Certified correlations of the spin-(½, 3/2) Heisenberg ladder with unequal legs

Each cell n ∈ ℤ has spins aₙ and bₙ of lengths ½ and 3/2 (ħ = 1), and

H = Σₙ [aₙ·aₙ₊₁ + 2 bₙ·bₙ₊₁ + 0.5 aₙ·bₙ].

Bound the mean of O = bₙ·aₙ₊₂, averaged over n, in every ground state, and then other correlations.

Bounds, including those on probabilities, are rounded outwards (lower ones down, upper ones up). Widths and probabilities come from the printed bounds.

The spectrum of O runs from −1.25 to 0.75. A matrix-product state of bond dimension χ = 48 has energy at most U = −6.3351 per cell. A ground state of H is a trial state for H + tΣₙO, so if that operator's energy is at least L(t), then t⟨O⟩ ≥ L(t) − U.

For t = 2, that operator is the sum of the translates of

K = 0.4 a₂·a₃ + 0.6 a₃·a₄ + b₁·b₂ + b₂·b₃ + 0.5 a₂·b₂ + 0.5 b₁·a₃ + 1.5 b₂·a₄.

The lowest sectors of K begin at −7.514 for total spin 1, −8.393 for 2 and −7.072 for 3. So ⟨O⟩ ≥ (−8.393 + 6.3351)/2 ≥ −1.029.

For t = −2, take

K = a₂·a₃ + 1.1 b₁·b₂ + 0.9 b₂·b₃ + 0.5 a₂·b₂ − 2 b₁·a₃.

The lowest sectors of K begin at −6.195 for total spin ½, −7.5022 for 3/2 and −7.451 for 5/2. So ⟨O⟩ ≤ (−7.503 + 6.3351)/(−2) ≤ 0.584.

Averaged over translations, any state's density matrix on the consecutive sites a₁, b₁, a₂, b₂, a₃, b₃, a₄, b₄ (written a₁…b₄) has equal marginals on its first and last six spins. Minimizing the energy over all such matrices, at round values of t picked with hindsight from the optimization below, gives:

t | L(t) | ⟨O⟩
−2 | −7.286 | ≤ 0.476
−1 | −6.642 | ≤ 0.307
−0.5 | −6.514 | ≤ 0.358
1 | −7.407 | ≥ −1.072
2 | −8.373 | ≥ −1.019
5 | −11.732 | ≥ −1.080

With t optimized for each side, and shown rounded, the interval closes as follows. Each row rests on separate certificates, which are not printed. Widths are fractions of the operator's spectral range.

best cluster tried of each length, by L(0) | L(0) | best t (lower, upper) | ⟨O⟩ | width | time
b₁…b₃ | −6.87501 | 5.8, −1.377 | −1.161 to 0.519 | 84% | 0.1 s
b₁…a₄ | −6.668 | 1.85, −0.758 | −1.026 to 0.319 | 67% | 0.2 s
a₁…a₄ | −6.662 | 1.9, −0.728 | −1.019 to 0.299 | 66% | 0.3 s
a₁…b₄ | −6.662 | 1.9, −0.761 | −1.019 to 0.284 | 65% | 4 s

Without any U, a₁…b₄ allows −1.25 to 0.75; with U = −5.12499 (χ = 1), −1.248 to 0.75; with U = −6.034 (χ = 2), −1.134 to 0.599; with U = −6.2 (χ = 4), −1.080 to 0.441; with U = −6.298 (χ = 8), −1.038 to 0.331.

The same method bounds other means. The last two columns, from the density matrix that gives L(0) and from the trial state, are uncertified.

operator | spectral range | proved on a₁…b₄ | width | at L(0) | trial state
aₙ·aₙ₊₁ | 1 | −0.501 to −0.169 | 33% | −0.456 | −0.403
bₙ·bₙ₊₁ | 6 | −3.001 to −2.743 | 4.3% | −2.955 | −2.796
aₙ·bₙ | 2 | −1.098 to 0.272 | 69% | −0.590 | −0.679
bₙ·aₙ₊₁ | 2 | −0.298 to 0.75 | 52% | 0.516 | 0.587
bₙ·aₙ₊₂ | 2 | −1.019 to 0.284 | 65% | −0.528 | −0.554
aₙ·aₙ₊₂ | 1 | −0.252 to 0.25 | 50% | 0.248 | 0.208
bₙ·bₙ₊₂ | 6 | 1.628 to 2.25 | 10% | 2.245 | 1.898
aₙ·bₙ₊₂ | 2 | −1.019 to 0.284 | 65% | −0.528 | −0.554
bₙ·aₙ₊₃ | 2 | −0.387 to 0.75 | 57% | 0.516 | 0.498

These averages over n have consequences. The spins bₙ and bₙ₊₁ are entangled for at least some n, as −2.743 < −2.25, the limit for separable states. The spins aₙ and bₙ add up to 1 with mean probability 23.9 to 92.4%. The signs of ⟨aₙ·bₙ⟩, ⟨bₙ·aₙ₊₁⟩, ⟨bₙ·aₙ₊₂⟩, ⟨aₙ·aₙ₊₂⟩, ⟨aₙ·bₙ₊₂⟩ and ⟨bₙ·aₙ₊₃⟩ stay open.